45 particles with the inverse-cube repulsion 1/r³ in a periodic 2D cell

45 identical classical particles lie in a periodic cell of area 45, which is a 1 : 3 rectangle. They and their images interact by v(r) = 1/r³. Enclose e₀, the least value of the energy per particle e.

Bounds, including those on the frustration, are rounded outwards (lower ones down, upper ones up). Gaps come from the printed bounds.

The edges are 3.873, 11.619, and the wave exp(2πik·x) with indices (n₁ n₂) has k² = q/135, where q = 9n₁² + n₂². Take Ewald's split v = s + w with s = ∫ exp(−τr²) τ^(1/2) dτ/Γ(3/2) over τ > π, and let a hat denote the Fourier transform. Then e = b + ½ Σ s(r) + ½ Σ m ŵ(k). The first sum is over a particle's partners and images, averaged over particles, and the second over k ≠ 0, with m = |Σ exp(2πik·x)|²/2025. The constant is b = [ŵ(0) − w(0)]/2 = 4.18879. Both sums are nonnegative, so e₀ ≥ 4.188.

A Bravais lattice fits if its reciprocal basis has integer indices with determinant ±45. The best found are:
basis | q | first three r (partners) | ½ Σ s | ½ Σ m ŵ | e, at most
(1 12) (4 3) | 153, 153 | 1.065 (4), 1.095 (2), 1.826 (2) | 0.15601 | 0.10274 | 4.44754
(1 11) (4 −1) | 130, 145 | 0.981 (2), 1.036 (2), 1.291 (2) | 0.1951 | 0.1234 | 4.5073
(3 −6) (1 13) | 117, 178 | 0.931 (2), 1.148 (2), 1.196 (2) | 0.22004 | 0.13513 | 4.5440
(2 −9) (3 9) | 117, 162 | 0.931 (2), 1.095 (2), 1.291 (2) | 0.226 | 0.139 | 4.554
None of 304 numerical descents beats the first.

Following Delsarte and Yudin, move a function g(x) = Σ g_k cos(2πk·x)/45 from the first sum to the second. Both stay nonnegative if g lies below s summed over images and g_k ≥ −ŵ(k), and the bound rises by [g₀ − g(0)]/2. Linear programs find g, and Taylor bounds on boxes prove the inequality. Gaps are relative to the 0.259 between b and the upper bound. Unused waves have g_k = 0, so their ½ Σ m ŵ is dropped, which is listed for the best trial on the same scale. The relaxed (dual) optimum can give an unused wave an impossible m ≤ −0.002, and the first with k² < 5.5 is named.
q up to | waves | lower bound | gap | dropped | violated | seconds
45 | 52 | 4.219 | 88% | 40% | m(0 7) = −0.31 | 0.2
90 | 100 | 4.313 | 52% | 40% | m(3 4) = −0.35 | 0.3
148 | 156 | 4.340 | 42% | 40% | m(2 11) = −0.0068 | 0.4
298 | 312 | 4.44504 | 0.97% | under 0.1% | m(3 15) = −0.080 | 1.0 (second of two passes)
450 | 480 | 4.44727 | 0.10% | under 0.1% | m(7 4) = −0.033 | 3.7
676 | 712 | 4.44734 | 0.077% | under 0.1% | m(1 26) = −0.011 | 7.3
So 4.44734 ≤ e₀ ≤ 4.44754.

Some waves of the best certificate, with m averaged over those related by symmetry (uncertified; 0 means zero within the solvers' tolerance):
indices | number | q | k | ŵ | ŵ + g_k | m, relaxed | m, trial
(0 1) | 2 | 1 | 0.086 | 9.46 | 10.3 | 0 | 0
(0 2) | 2 | 4 | 0.172 | 6.92 | 7.64 | 0 | 0
(0 3) | 2 | 9 | 0.258 | 4.92 | 5.52 | 0 | 0
(0 11) | 2 | 121 | 0.947 | 0.0929 | 0.024 | 0 | 0
(1 11) | 4 | 130 | 0.981 | 0.0715 | 0.011 | 0 | 0
(3 7) | 4 | 130 | 0.981 | 0.0715 | 0.0099 | 0 | 0
(2 10) | 4 | 136 | 1.004 | 0.0601 | 0.0055 | 0 | 0
(0 12) | 2 | 144 | 1.033 | 0.0478 | 0.00010 | 0 | 0
(4 0) | 2 | 144 | 1.033 | 0.0478 | 0 | 0.021 | 0
(3 8) | 4 | 145 | 1.036 | 0.0464 | 0 | 0.036 | 0
(4 1) | 4 | 145 | 1.036 | 0.0464 | 8.2×10⁻⁵ | 0 | 0
(4 2) | 4 | 148 | 1.047 | 0.0426 | 0 | 0.00032 | 0
(1 12) | 4 | 153 | 1.065 | 0.0370 | 0 | 0.46 | 0.50
(4 3) | 4 | 153 | 1.065 | 0.0370 | 0 | 0.41 | 0.50
(2 11) | 4 | 157 | 1.078 | 0.0330 | 0 | 0.037 | 0
(4 4) | 4 | 160 | 1.089 | 0.0304 | 0 | 0.079 | 0
(3 9) | 4 | 162 | 1.095 | 0.0287 | 0 | 0.46 | 0.50
(0 13) | 2 | 169 | 1.119 | 0.0236 | 0 | 0.016 | 0
(4 5) | 4 | 169 | 1.119 | 0.0236 | 0.00017 | 0 | 0
(1 13) | 4 | 178 | 1.148 | 0.0184 | 0 | 0.0054 | 0

The infinite triangular crystal has e = 4.446373. This cell provably frustrates it, by between 0.00096 and 0.0012 per particle.